Bounds on the charge gap of a C₁₁H₁₁ radical with one hexagon in the Hubbard model

The molecule is C₁₁H₁₁, with the SMILES [CH2]C(=C)C=C1C=CC=CC1=C. Its 11 carbons, numbered in that order, have one π orbital each, and the 11 bonds are 1–2–3, 4–5–…–11, 2–4 and 5–10. The Hamiltonian is H = −t Σ hᵢⱼ + U Σ nᵢ↑nᵢ↓, where hᵢⱼ = Σσ (c†ᵢσ cⱼσ + h.c.) hops along a bond. Here t = 1 and U = 8, so energies are in units of t.

E(N) is the lowest energy of this finite lattice model with N π electrons and any spin. We bound Δ = E(12) + E(10) − 2E(11), the model's ionization energy less its electron affinity.

Bounds are rounded outwards (lower ones down, upper ones up). Differences and percentages come from the printed numbers.

The Hückel levels are ±2.249, ±1.751, ±1.263, ±1.102, ±0.258 and 0, so 11 free electrons leave an open shell, with one in the orbital at 0. Atom by atom, the frontier orbital is (0.71, 0, −0.71, 0, 0, 0, 0, 0, 0, 0, 0) at 0. The graph is bipartite, so particle–hole symmetry gives E(12) = E(10) + 8.

energy | N = 10 | N = 11 | N = 12 | second difference
free electrons | −13.246 | −13.246 | −13.246 | 0.000
least interaction energy | 0 | 0 | 8 | 8
best determinant found (upper bounds) | −3.747 | −2.696 | 4.253 | 5.898
Lanczos vector (upper bounds) | −5.157 | −3.500 | 2.843 | 4.686

The Lanczos vectors have spins 1, 1/2 and 1. To prove Δ > 0, lower bounds on E(10) and E(12) must add up to more than 2×(−3.500) = −7.000. For each N we minimize ⟨H⟩ over moments for which ⟨A†B⟩ is a positive semidefinite matrix and ⟨A†(Σnᵢ − N)⟩ = 0, averaging over the symmetry (1↔3), and verify the dual solution in interval arithmetic. For N = 11 every multiplet has a member with total Sᶻ = ½, so that is fixed too. Rung 0 draws A and B from 1, cᵢσ, nᵢ, nᵢ↑nᵢ↓, cᵢ↑cᵢ↓ and the spins Sᵢ, and each later rung adds a family, all together with adjoints, spin-rotated images and i ↔ j.

rung | added | most moments | seconds | E(10) ≥ | E(11) ≥ | E(12) ≥ | Δ ≥ | Δ ≤
0 | – | 387 | 0.7 | −13.247 | −13.247 | −5.247 | −11.494 | 24.180
1 | nᵢ↓cᵢ↑ on the 11 atoms | 524 | 1.1 | −6.919 | −4.578 | 1.081 | 1.162 | 6.842
2 | Sᶻᵢcⱼ↑ + S⁻ᵢcⱼ↓ on the 11 bonds | 1044 | 4.2 | −6.071 | −3.973 | 1.929 | 2.858 | 5.632
3 | Sᶻᵢcₖ↑ + S⁻ᵢcₖ↓ on the 14 pairs i, k two bonds apart | 2180 | 23 | −5.824 | −3.708 | 2.176 | 3.352 | 5.102
4 | c†ᵢσ cⱼσ′ and cᵢσ cⱼσ′ on the 11 bonds | 2790 | 46 | −5.805 | −3.706 | 2.195 | 3.390 | 5.098
5 | Sᵢ×Sⱼ on the 11 bonds | 3095 | 49 | −5.804 | −3.696 | 2.196 | 3.392 | 5.078
6 | Sᶻᵢ(nⱼ↓ − ½)cⱼ↑ + S⁻ᵢ(nⱼ↑ − ½)cⱼ↓ on the 11 bonds | 4216 | 101 | −5.532 | −3.583 | 2.468 | 3.936 | 4.852

Rung 1 is the first to prove Δ > 0. By the last, 11 electrons are favoured over both 10 and 12 for every chemical potential between −3.500 + 5.532 = 2.032 and 2.468 + 3.500 = 5.968. Rung 2 shows that the determinants' 5.898 is too high. The last brackets on the three energies are 0.375, 0.083 and 0.375 wide, which makes that on Δ 0.916 wide, or 20% of the trial states' |Δ|.

Rung 4 gives these bounds when it is told less about the sector.

rung 4 with | E(10) ≥ | E(11) ≥ | E(12) ≥ | Δ ≥ | Δ ≤
no condition on Sᶻ | −5.805 | −3.710 | 2.195 | 3.390 | 5.106
only ⟨Σnᵢ⟩ = N | −5.805 | −3.710 | 2.195 | 3.390 | 5.106

These are some of the last rung's uncertified moments, with the symmetry-averaged trial states' in brackets.

moment | N = 10 | N = 11 | N = 12
⟨n₁⟩ | 0.963 (0.978) | 1.000 (1.000) | 1.037 (1.022)
⟨n₂⟩ | 0.917 (0.934) | 1.000 (1.000) | 1.083 (1.066)
⟨n₄⟩ | 0.887 (0.870) | 1.000 (1.000) | 1.113 (1.130)
⟨n₅⟩ | 0.840 (0.812) | 1.000 (1.000) | 1.160 (1.188)
⟨n₆⟩ | 0.897 (0.891) | 1.000 (1.000) | 1.103 (1.109)
⟨n₇⟩ | 0.906 (0.906) | 1.000 (1.000) | 1.094 (1.094)
⟨n₈⟩ | 0.904 (0.918) | 1.000 (1.000) | 1.096 (1.082)
Σ⟨nᵢ↑nᵢ↓⟩ | 0.322 (0.326) | 0.407 (0.393) | 1.321 (1.326)

For other values of U rung 3 gives:

U | E(10) | E(11) | E(12) | Δ ≥ | trial Δ | Δ ≤
1 | [−11.198, −11.101] | [−10.897, −10.850] | [−10.198, −10.101] | 0.304 | 0.498 | 0.592
2 | [−9.725, −9.507] | [−9.022, −8.894] | [−7.725, −7.507] | 0.338 | 0.774 | 1.030
4 | [−7.756, −7.297] | [−6.366, −6.127] | [−3.756, −3.297] | 0.742 | 1.660 | 2.138
16 | [−4.437, −3.752] | [−1.921, −1.823] | [11.563, 12.248] | 10.772 | 12.142 | 12.338